Charge transfer with four strictly correlated electrons on 7 sites of a square lattice

A finite lattice model has four electrons, at most one per site. The sites are A (2,0), B (0,1), C (2,1), D (0,2), E (1,2), F (2,2), G (1,3):

      A
  B   C
  D E F
    G

The Coulomb pair energy 100/r is rounded to w = 100, 71, 50, 45, 35, 32 at squared distances r² = 1, 2, 4, 5, 8, 10. For 0 ≤ x ≤ 0.7 the mean occupations are ρ = A 0.1 + x, B 0.3 + x, C 0.6, D 0.8 − x, E 1 − x, F 0.7, G 0.5. A plan is a mixture of configurations (lists of occupied sites) with these means, and V(x) is the least mean repulsion of any plan.

The pair energies are
   B   C   D   E   F   G
A 45 100  35  45  50  32
B     50 100  71  45  45
C         45  71 100  45
D            100  50  71
E                100 100
F                     71

Lower bounds. For a potential u on the sites, let c be the least of repulsion minus summed u over the 35 configurations. Averaging over a plan gives V(x) ≥ c + Σ u_i ρ_i(x), a line of slope u_A + u_B − u_D − u_E. Each u below is optimal at the stated x, and a configuration that attains c is in brackets.
1. At x = 0, u = (0, 86, 86, 136, 186, 136, 102) has c = 380 − 458 = −78 (ADEF) and Σuρ = 518.4 − 236x, so V ≥ 440.4 − 236x.
2. At x = 0.7, u = (34, 44, 102, 34, 68, 76, 0) has c = 382 − 248 = 134 (ABCE) and Σuρ = 226.2 − 24x, so V ≥ 360.2 − 24x.
3. Lines 1 and 2 cross at x ≈ 0.38, where u = (0, 20, 71, 44, 81, 55, 10) has c = 356 − 156 = 200 (ABEF) and Σuρ = 208.3 − 105x, so V ≥ 408.3 − 105x.
4. Lines 1 and 3 cross at x ≈ 0.25, where u = (0, 83, 83, 109, 156, 130, 75) has c = 380 − 395 = −15 (ADEF) and Σuρ = 446.4 − 182x, so V ≥ 431.4 − 182x.
5. Lines 2 and 3 cross at x ≈ 0.59, where u = (0, 20, 68, 34, 68, 42, 0) has c = 382 − 156 = 226 (ABCE) and Σuρ = 171.4 − 82x, so V ≥ 397.4 − 82x.
6. Lines 1 and 4 cross at x ≈ 0.17, where u = (0, 86, 86, 115, 165, 136, 81) has c = 380 − 416 = −36 (ADEF) and Σuρ = 470.1 − 194x, so V ≥ 434.1 − 194x.
7. Lines 3 and 5 cross at x ≈ 0.47, where u = (0, 20, 68, 41, 75, 49, 7) has c = 356 − 144 = 212 (ABEF) and Σuρ = 192.4 − 96x, so V ≥ 404.4 − 96x.
8. Lines 2 and 5 cross at x ≈ 0.64, where u = (10, 20, 78, 34, 68, 52, 0) has c = 382 − 176 = 206 (ABCE) and Σuρ = 185.4 − 72x, so V ≥ 391.4 − 72x.
9. Lines 4 and 6 cross at x ≈ 0.23, where u = (0, 86, 86, 115, 162, 133, 78) has c = 380 − 410 = −30 (ADEF) and Σuρ = 463.5 − 191x, so V ≥ 433.5 − 191x.

Upper bounds. At both ends, and wherever the highest line changes, a plan attains it:
x = 0: 0.3 CDEF + 0.3 CDEG + 0.2 BEFG + 0.1 ADEF + 0.1 BDEF costs 0.3·466 + 0.3·432 + 0.2·432 + 0.1·380 + 0.1·466 = 440.4.
Lines 1 and 6, x = 6.3/42 = 0.15: 0.3 BCEG + 0.25 ADEF + 0.25 CDEF + 0.1 BDFG + 0.05 BEFG + 0.05 CDFG costs 0.3·382 + 0.25·380 + 0.25·466 + 0.1·382 + 0.05·432 + 0.05·382 = 405.
Lines 6 and 9, x = 0.6/3 = 0.2: 0.3 ADEF + 0.3 BCEG + 0.1 BCEF + 0.1 BDFG + 0.1 CDEF + 0.1 CDFG costs 0.3·380 + 0.3·382 + 0.1·437 + 0.1·382 + 0.1·466 + 0.1·382 = 395.3.
Lines 9 and 4, x = 2.1/9 = 7/30: 1/3 ADEF + 0.3 BCEG + 2/15 BCEF + 2/15 CDFG + 1/15 BDFG + 1/30 BCDF costs (1/3)·380 + 0.3·382 + (2/15)·437 + (2/15)·382 + (1/15)·382 + (1/30)·390 = 5834/15.
Lines 4 and 3, x = 23.1/77 = 0.3: 0.4 ADEF + 0.3 BCEG + 0.2 BCFG + 0.1 BCDF costs 0.4·380 + 0.3·382 + 0.2·356 + 0.1·390 = 376.8.
Lines 3 and 7, x = 3.9/9 = 13/30: 4/15 ABEF + 0.2 BCFG + 1/6 BCEG + 2/15 ACDE + 2/15 ADFG + 0.1 BCDF costs (4/15)·356 + 0.2·356 + (1/6)·382 + (2/15)·396 + (2/15)·309 + 0.1·390 = 362.8.
Lines 7 and 5, x = 7/14 = 0.5: 0.4 ABEF + 0.2 ACDG + 0.2 BCFG + 0.1 BCDF + 0.1 BCEG costs 0.4·356 + 0.2·328 + 0.2·356 + 0.1·390 + 0.1·382 = 356.4.
Lines 5 and 8, x = 6/10 = 0.6: 0.2 ABCE + 0.2 ABEF + 0.2 ABFG + 0.2 BCFG + 0.1 ACDG + 0.1 BCDF costs 0.2·382 + 0.2·356 + 0.2·288 + 0.2·356 + 0.1·328 + 0.1·390 = 348.2.
Lines 8 and 2, x = 31.2/48 = 0.65: 0.35 ABFG + 0.3 ABCE + 0.15 BCFG + 0.1 BCDF + 0.05 ABEF + 0.05 ACDF costs 0.35·288 + 0.3·382 + 0.15·356 + 0.1·390 + 0.05·356 + 0.05·380 = 344.6.
x = 0.7: 0.4 ABFG + 0.3 ABCE + 0.1 ABCF + 0.1 BCDF + 0.1 BCFG costs 0.4·288 + 0.3·382 + 0.1·390 + 0.1·390 + 0.1·356 = 343.4.
Mixing neighbouring plans attains it in between, so V is exact throughout. Its greatest sag below its end-to-end chord is 22.03, and relative to that the largest gap was 79% with 2 lines, 19% with 3, 13% with 4, 3.2% with 5, 1.9% with 6 or 7 and 0.34% with 8.

At a kink two potentials are optimal, so their difference stops a combination of counts n from fluctuating:
x | slope | in every optimal plan
0.15 | −236 → −194 | n(DEG) = 2
0.2 | −194 → −191 | n(EFG) = 2
7/30 | −191 → −182 | n(A) − n(DE) = −1
0.3 | −182 → −105 | 75n(A) + 63n(C) + 12n(B) + 10n(DG) = 85, and also n(AB) = 1
13/30 | −105 → −96 | n(AB) − n(EF) = 0
0.5 | −96 → −82 | n(ABC) = 2
0.6 | −82 → −72 | n(ACF) = 2
0.65 | −72 → −24 | n(DEG) = 1
For any bias b between −182 and −105, V(x) − bx is least at x = 0.3.